Completing the square for a linear rotor in an axial field

(a) A linear rotor has H = L² + V with V = −4 cos θ, in units of its rotational constant. E₀ is its lowest energy with L_z = 1. Bound E₀ from below by factorizing H, and from above by a trial state.
(b) As in (a), with V = −6 cos θ.

Bounds are rounded outwards (lower ones down, upper ones up). Gaps, and the percentages by which bounds miss, come from the rounded numbers as printed.

(a) Writing ψ = f(θ) sin θ e^(iϕ) turns H into −∇² + V on f, where ∇²f = f″ + 3f′ cot θ, with weight sin³θ, and V gains the constant 2. With c = cos θ ∈ [−1, 1] and the constant 2 included, V = 2 − 4c.

For real W(θ), integrating ‖f′ + Wf‖² by parts gives H = A†A + U, with A = d/dθ + W and U = V + div W − W², where div W = W′ + 3W cot θ. As A†A ≥ 0, E₀ ≥ inf U, and a number lies under U if the difference can be written with no negative term.

With W = a sin θ, U = a²c² + (4a − 4)c + 2 − a², and inf U is largest near a = 0.862. For W = (5/6) sin θ,
  div W = 10c/3 and W² = 25/36 − 25c²/36
  U = 25c²/36 − 2c/3 + 47/36
  U − 41/36 = 25c²/36 − 2c/3 + 1/6 = (2/3)(c − 1/2)² + c²/36 ≥ 0
so E₀ ≥ 41/36 > 1.1388.

With W = (bc + a) sin θ, U = b²c⁴ + 2abc³ + (a² − b² + 5b)c² + (−2ab + 4a − 4)c − a² − b + 2, and inf U is largest near a = 0.929 and b = −0.117. For W = (15/16 − c/8) sin θ,
  div W = −5c²/8 + 15c/4 + 1/8 and W² = −c⁴/64 + 15c³/64 − 221c²/256 − 15c/64 + 225/256
  U = c⁴/64 − 15c³/64 + 61c²/256 − c/64 + 319/256
  U − 249/200 = (c − 1/30)²[(1 − c)(209/960 − c/64) + 1/200] + (457/540000 − 7c/13500) ≥ 0
so E₀ ≥ 249/200 = 1.245.

Upper bound. The mean energy of any trial state is at least E₀. Take f = 1 + c, so that f′ = −sin θ. Averaging over the normalized measure, ⟨cⁿ⁺²⟩/⟨cⁿ⟩ = (n + 1)/(n + 5) and odd moments vanish, so ⟨c²⟩ = 1/5. Then
  norm = ⟨c² + 2c + 1⟩ = 1/5 + 1 = 6/5
  kinetic = ⟨−c² + 1⟩ = −1/5 + 1 = 4/5
  potential = ⟨−4c³ − 6c² + 2⟩ = −6/5 + 2 = 4/5
and E₀ ≤ (4/5 + 4/5)/(6/5) = 4/3 < 1.3334.

A more flexible state does better. Take f = 1 + c + 2c²/5, so that f′ = (−4c/5 − 1) sin θ. With ⟨c⁴⟩ = 3/35 as well,
  norm = ⟨4c⁴/25 + 4c³/5 + 9c²/5 + 2c + 1⟩ = 12/875 + 9/25 + 1 = 1202/875
  kinetic = ⟨−16c⁴/25 − 8c³/5 − 9c²/25 + 8c/5 + 1⟩ = −48/875 − 9/125 + 1 = 764/875
  potential = ⟨−16c⁵/25 − 72c⁴/25 − 28c³/5 − 22c²/5 + 2⟩ = −216/875 − 22/25 + 2 = 764/875
and E₀ ≤ (764/875 + 764/875)/(1202/875) = 764/601 < 1.2713.

So 1.2450 ≤ E₀ ≤ 1.2713, a gap of 0.50% of the height above the bottom of the well (5.27). Numerically (uncertified) E₀ ≈ 1.26985. On the same scale the lower bounds 1.1388 and 1.2450 miss it by 2.5% and 0.47%, and the upper bounds 1.3334 and 1.2713 by 1.2% and 0.028%. In the numerical state, and for the last W, ⟨A†A⟩ makes up 1% of E₀ − 249/200 and ⟨U − 249/200⟩ the other 99%.

(b) With c = cos θ ∈ [−1, 1] and the constant 2 included, V = 2 − 6c.

With W = a sin θ, U = a²c² + (4a − 6)c + 2 − a², and inf U is largest near a = 1.18. For W = (6/5) sin θ,
  div W = 24c/5 and W² = 36/25 − 36c²/25
  U = 36c²/25 − 6c/5 + 14/25
  U − 31/100 = 36c²/25 − 6c/5 + 1/4 = (36/25)(c − 5/12)² ≥ 0
so E₀ ≥ 31/100 = 0.31.

With W = (bc + a) sin θ, U = b²c⁴ + 2abc³ + (a² − b² + 5b)c² + (−2ab + 4a − 6)c − a² − b + 2, and inf U is largest near a = 1.31 and b = −0.193. For W = (13/10 − 3c/16) sin θ,
  div W = −15c²/16 + 26c/5 + 3/16 and W² = −9c⁴/256 + 39c³/80 − 10591c²/6400 − 39c/80 + 169/100
  U = 9c⁴/256 − 39c³/80 + 4591c²/6400 − 5c/16 + 199/400
  U − 9/20 = (1 − c)[(2809/7600)(c − 19/53)² + c²(10061/121600 − 9c/256)] ≥ 0
so E₀ ≥ 9/20 = 0.45.

Upper bound. Take f = 1 + c, so that f′ = −sin θ. Averaging over the normalized measure, ⟨cⁿ⁺²⟩/⟨cⁿ⟩ = (n + 1)/(n + 5) and odd moments vanish, so ⟨c²⟩ = 1/5. Then
  norm = ⟨c² + 2c + 1⟩ = 1/5 + 1 = 6/5
  kinetic = ⟨−c² + 1⟩ = −1/5 + 1 = 4/5
  potential = ⟨−6c³ − 10c² − 2c + 2⟩ = −2 + 2 = 0
and E₀ ≤ (4/5)/(6/5) = 2/3 < 0.667.

A more flexible state does better. Take f = 1 + 3c/2 + 3c²/4, so that f′ = (−3c/2 − 3/2) sin θ. With ⟨c⁴⟩ = 3/35 as well,
  norm = ⟨9c⁴/16 + 9c³/4 + 15c²/4 + 3c + 1⟩ = 27/560 + 3/4 + 1 = 1007/560
  kinetic = ⟨−9c⁴/4 − 9c³/2 + 9c/2 + 9/4⟩ = −27/140 + 9/4 = 72/35
  potential = ⟨−27c⁵/8 − 99c⁴/8 − 18c³ − 21c²/2 + 2⟩ = −297/280 − 21/10 + 2 = −65/56
and E₀ ≤ (72/35 − 65/56)/(1007/560) = 502/1007 < 0.499.

So 0.450 ≤ E₀ ≤ 0.499, a gap of 0.76% of the height above the bottom of the well (6.49). Numerically (uncertified) E₀ ≈ 0.4895. On the same scale the lower bounds 0.310 and 0.450 miss it by 2.8% and 0.61%, and the upper bounds 0.667 and 0.499 by 2.7% and 0.15%. In the numerical state, and for the last W, ⟨A†A⟩ makes up 3% of E₀ − 9/20 and ⟨U − 9/20⟩ the other 97%.